Beyond T2 with three-electron density matrices: H₂NS⁻ with N–S at 3.1 Å, (6e, 6o)

The model geometry is Cs, with these bond lengths in Å: N–S 1.83; each N–H 1.02. Angles: H1–N–H2 102°, H1–N–S 105°. From there N–S is set to 3.1 Å, the pieces moving rigidly. H is the Coulomb Hamiltonian of 6 electrons in the 6 natural orbitals of a ¹A′ CASSCF/cc-pVDZ solution, with 10 inner orbitals (8 a′, 2 a″) kept full. This finite model is defined by its integrals in double precision, and its lower bounds say nothing about the continuum.

Orbitals (Cs labels; main atomic weights):
1 (a′): σ(N–H); N 2p 54%, H 1s 36%
2 (a″): σ(N–H); N 2p 58%, H 1s 41%
3 (a′): σ(N–S); N 2p 55%, S 3p 44%
4 (a′): σ*(N–S); S 3p 55%, N 2p 44%
5 (a′): σ*(N–H); H 1s 54%, N 2p 21%
6 (a″): σ*(N–H); H 1s 57%, N 2p 38%

The determinant Φ with occupations |222000⟩ lies at −452.9503 hartree. E is H's lowest singlet eigenvalue, in millihartree (mEh) from there, and −E will be called the correlation energy. How much of the gap that the two-electron conditions leave do the four three-electron conditions close, and which of them matter?

Energy bounds are rounded outwards (lower ones down, upper ones up). The gaps and percentages that follow come from the printed numbers.

⟨H⟩ is linear in the one- and two-electron density matrices (the moments), so its minimum under conditions that every state obeys is a lower bound, here certified in interval arithmetic. The minimizing moments are called the optimum. With annihilators a, occupations n = a†a and their total N, ⟨B†B⟩ ≥ 0 for any linear combination B of monomials aa (D), a†a† (Q) or a†a (G). For aaa (T1) or a†aa (T2), the three-electron terms cancel in ⟨B†B + BB†⟩ ≥ 0. The moments are spin-invariant, and obey the sum rules ⟨X(N − 6)⟩ = ⟨XS_z⟩ = 0 for X = 1 or a†a.

Full CI (95 ¹A′ functions) gives a state Ψ with the leading weights |222000⟩ 0.717, |220200⟩ 0.257, |112011⟩ 0.0066, |202002⟩ 0.0040, |022020⟩ 0.0036, |110211⟩ 0.0027. Ψ proves E ≤ −166.2909 and is numerically exact, so a lower bound's gap to that is its own slack. With two-electron moments alone:
conditions | E ≥ | gap | gap over −E | seconds
DQG | −171.95 | 5.6591 | 3.4% | 0.07
DQG+T1 | −167.277 | 0.9861 | 0.59% | 0.1
DQG+T1+T2 | −166.4389 | 0.1480 | 0.089% | 0.6

T1 and T2 each ask only that a sum of two squares be positive. With three-electron moments as further unknowns, each square can be held positive alone: ⟨B†B⟩ ≥ 0 for B of type aaa (D3) and a†a†a† (Q3), which add up to T1, and a†aa (E3) and a†a†a (F3), which add up to T2. The sum rules, now also with X = a†a†aa, tie the 20 electron triples to the 15 pairs. The unknowns grow from 204 to 1,579, and the new conditions are matrices of these sizes, by spatial symmetry.
operators | a′ | a″
D3, Q3, spin 1/2 | 36 | 34
D3, Q3, spin 3/2 | 8 | 12
E3, F3, spin 1/2 | 112 | 104
E3, F3, spin 3/2 | 44 | 46

Each line below adds some of them to DQG+T1+T2. An eigenvalue is the least value of a condition's mean square over B with coefficients of norm 1, and the last column has those below −10⁻⁵ of the conditions left out, at the optimum found. That optimum is uncertified. Its three-electron moments do not enter ⟨H⟩ and need not be unique, so one violated inequality can sometimes be mended at no cost, even where the whole condition cannot.
added | E ≥ | gap over −E | share of the DQG+T1+T2 gap closed | seconds | eigenvalues
D3 and Q3 | −166.4338 | 0.086% | 3.4% | 3.6 | E3 −0.0015, F3 −0.0016
E3 | −166.3038 | 0.0078% | 91% | 4.7 | Q3 −0.00016, F3 −0.00029
F3 | −166.3061 | 0.0091% | 90% | 4.7 | D3 −0.00019, E3 −0.00021
E3 and F3 | −166.2946 | 0.0022% | 98% | 5.7 | –
all four | −166.2946 | 0.0022% | 98% | 5.9 | –

With D3 and Q3, the optimum violates F3, for example on orbitals 1, 2 [σ(N–H)], 4 [σ*(N–S)] and 5, 6 [σ*(N–H)]. Take B₁ = a†₄↑a†₆↑a₁↓, B₂ = a†₂↑a†₄↑a₅↓ and B₃ = a†₁↑a†₄↑a₆↓.
rounded mean of | Ψ | optimum
B₁†B₁ = n₁↓(1−n₄↑)(1−n₆↑) = n₁↓ − n₁↓n₄↑ − n₁↓n₆↑ + n₁↓n₄↑n₆↑ | 0.72103 | 0.72053
B₂†B₂ = (1−n₂↑)(1−n₄↑)n₅↓ | 0.00313 | 0.00304
B₃†B₃ = (1−n₁↑)(1−n₄↑)n₆↓ | 0.00261 | 0.00249
B₁†B₂ = (1−n₄↑)a†₁↓a†₂↑a₆↑a₅↓ | −0.03956 | −0.04045
B₁†B₃ = (1−n₄↑)a†₁↑a†₁↓a₆↓a₆↑ | −0.01671 | −0.01679
B₂†B₃ = −(1−n₄↑)a†₁↑a†₅↓a₆↓a₂↑ | 0.00228 | 0.00256
For B = B₁ + 18B₂ − 12B₃, the last column gives ⟨B†B⟩ = 0.72053 + 324×0.00304 + 144×0.00249 − 36×0.04045 + 24×0.01679 − 432×0.00256 = −0.09511, against 0.10291 in Ψ. T2 lets this pass, because the optimum's ⟨BB†⟩ is about 120, which makes up for it. Imposing this 3×3 block alone gains next to nothing.

With E3, the optimum violates F3, for example on orbitals 1, 2 [σ(N–H)], 3 [σ(N–S)] and 5, 6 [σ*(N–H)]. Take B₁ = a†₅↓a†₆↑a₃↓, B₂ = a†₅↑a†₆↓a₃↓, B₃ = a†₁↓a†₂↑a₃↓ and B₄ = a†₁↑a†₂↓a₃↓.
rounded mean of | Ψ | optimum
B₁†B₁ = n₃↓(1−n₅↓)(1−n₆↑) = n₃↓ − n₃↓n₅↓ − n₃↓n₆↑ + n₃↓n₅↓n₆↑ | 0.72156 | 0.72162
B₂†B₂ = n₃↓(1−n₅↑)(1−n₆↓) | 0.72142 | 0.72148
B₃†B₃ = (1−n₁↓)(1−n₂↑)n₃↓ | 0.00314 | 0.00309
B₄†B₄ = (1−n₁↑)(1−n₂↓)n₃↓ | 0.00314 | 0.00308
B₁†B₂ = n₃↓a†₅↑a†₆↓a₆↑a₅↓ | −0.00274 | −0.00276
B₁†B₃ = n₃↓a†₁↓a†₂↑a₆↑a₅↓ | −0.03956 | −0.03956
B₁†B₄ = n₃↓a†₁↑a†₂↓a₆↑a₅↓ | 0.02551 | 0.02565
B₂†B₃ = n₃↓a†₁↓a†₂↑a₆↓a₅↑ | 0.02551 | 0.02565
B₂†B₄ = n₃↓a†₁↑a†₂↓a₆↓a₅↑ | −0.03956 | −0.03956
B₃†B₄ = n₃↓a†₁↑a†₂↓a₂↑a₁↓ | −0.00276 | −0.00271
For B = B₁ − B₂ + 10B₃ − 11B₄, the last column gives ⟨B†B⟩ = 0.72162 + 0.72148 + 100×0.00309 + 121×0.00308 + 2×0.00276 − 20×0.03956 − 22×0.02565 − 20×0.02565 − 22×0.03956 + 220×0.00271 = −0.01232, against 0.01666 in Ψ. T2 lets this pass, because the optimum's ⟨BB†⟩ is about 56, which makes up for it. Imposing this 4×4 block alone gains next to nothing.

With F3, the optimum violates E3, for example on orbitals 1, 2 [σ(N–H)], 4 [σ*(N–S)] and 5, 6 [σ*(N–H)]. Take B₁ = a†₄↓a₁↓a₁↑, B₂ = a†₄↓a₂↓a₂↑, B₃ = a†₄↓a₅↓a₅↑ and B₄ = a†₄↓a₆↓a₆↑.
rounded mean of | Ψ | optimum
B₁†B₁ = n₁↑n₁↓(1−n₄↓) = n₁↑n₁↓ − n₁↑n₁↓n₄↓ | 0.72319 | 0.72322
B₂†B₂ = n₂↑n₂↓(1−n₄↓) | 0.72256 | 0.72259
B₃†B₃ = (1−n₄↓)n₅↑n₅↓ | 0.00461 | 0.00452
B₄†B₄ = (1−n₄↓)n₆↑n₆↓ | 0.00449 | 0.00441
B₁†B₂ = (1−n₄↓)a†₁↑a†₁↓a₂↓a₂↑ | 0.00303 | 0.00303
B₁†B₃ = (1−n₄↓)a†₁↑a†₁↓a₅↓a₅↑ | −0.05145 | −0.05144
B₁†B₄ = (1−n₄↓)a†₁↑a†₁↓a₆↓a₆↑ | −0.01671 | −0.01670
B₂†B₃ = (1−n₄↓)a†₂↑a†₂↓a₅↓a₅↑ | −0.02556 | −0.02555
B₂†B₄ = (1−n₄↓)a†₂↑a†₂↓a₆↓a₆↑ | −0.05427 | −0.05422
B₃†B₄ = (1−n₄↓)a†₅↑a†₅↓a₆↓a₆↑ | 0.00306 | 0.00295
For B = 2B₁ + 2B₂ + 19B₃ + 20B₄, the last column gives ⟨B†B⟩ = 4×0.72322 + 4×0.72259 + 361×0.00452 + 400×0.00441 + 8×0.00303 − 76×0.05144 − 80×0.01670 − 76×0.02555 − 80×0.05422 + 760×0.00295 = −0.07964, against 0.06189 in Ψ. T2 lets this pass, because the optimum's ⟨BB†⟩ is about 194, which makes up for it. Imposing this 4×4 block alone gains next to nothing.

The optima can be compared with Ψ. In this selection, n with no arrow counts both spins, and S is an orbital's spin.
rounded mean of | Ψ | all four | DQG+T1+T2 | DQG
n₁ | 1.977 | 1.977 | 1.977 | 1.973
n₂ | 1.975 | 1.975 | 1.975 | 1.972
n₃ | 1.470 | 1.470 | 1.471 | 1.467
n₄ | 0.530 | 0.530 | 0.530 | 0.533
n₅ | 0.025 | 0.025 | 0.025 | 0.027
n₆ | 0.024 | 0.024 | 0.024 | 0.028
a†₄↑a†₄↓a₃↓a₃↑ | −0.439 | −0.439 | −0.438 | −0.441
a†₆↑a†₆↓a₂↓a₂↑ | −0.075 | −0.075 | −0.075 | −0.083
a†₅↑a†₅↓a₁↓a₁↑ | −0.071 | −0.071 | −0.071 | −0.080
S₁·S₂ | −0.006 | −0.006 | −0.006 | −0.008

So −166.2946 ≤ E ≤ −166.2909. The three-electron conditions divide the gap by about 0.1480/0.0037 = 40, for 9.8 times the run time.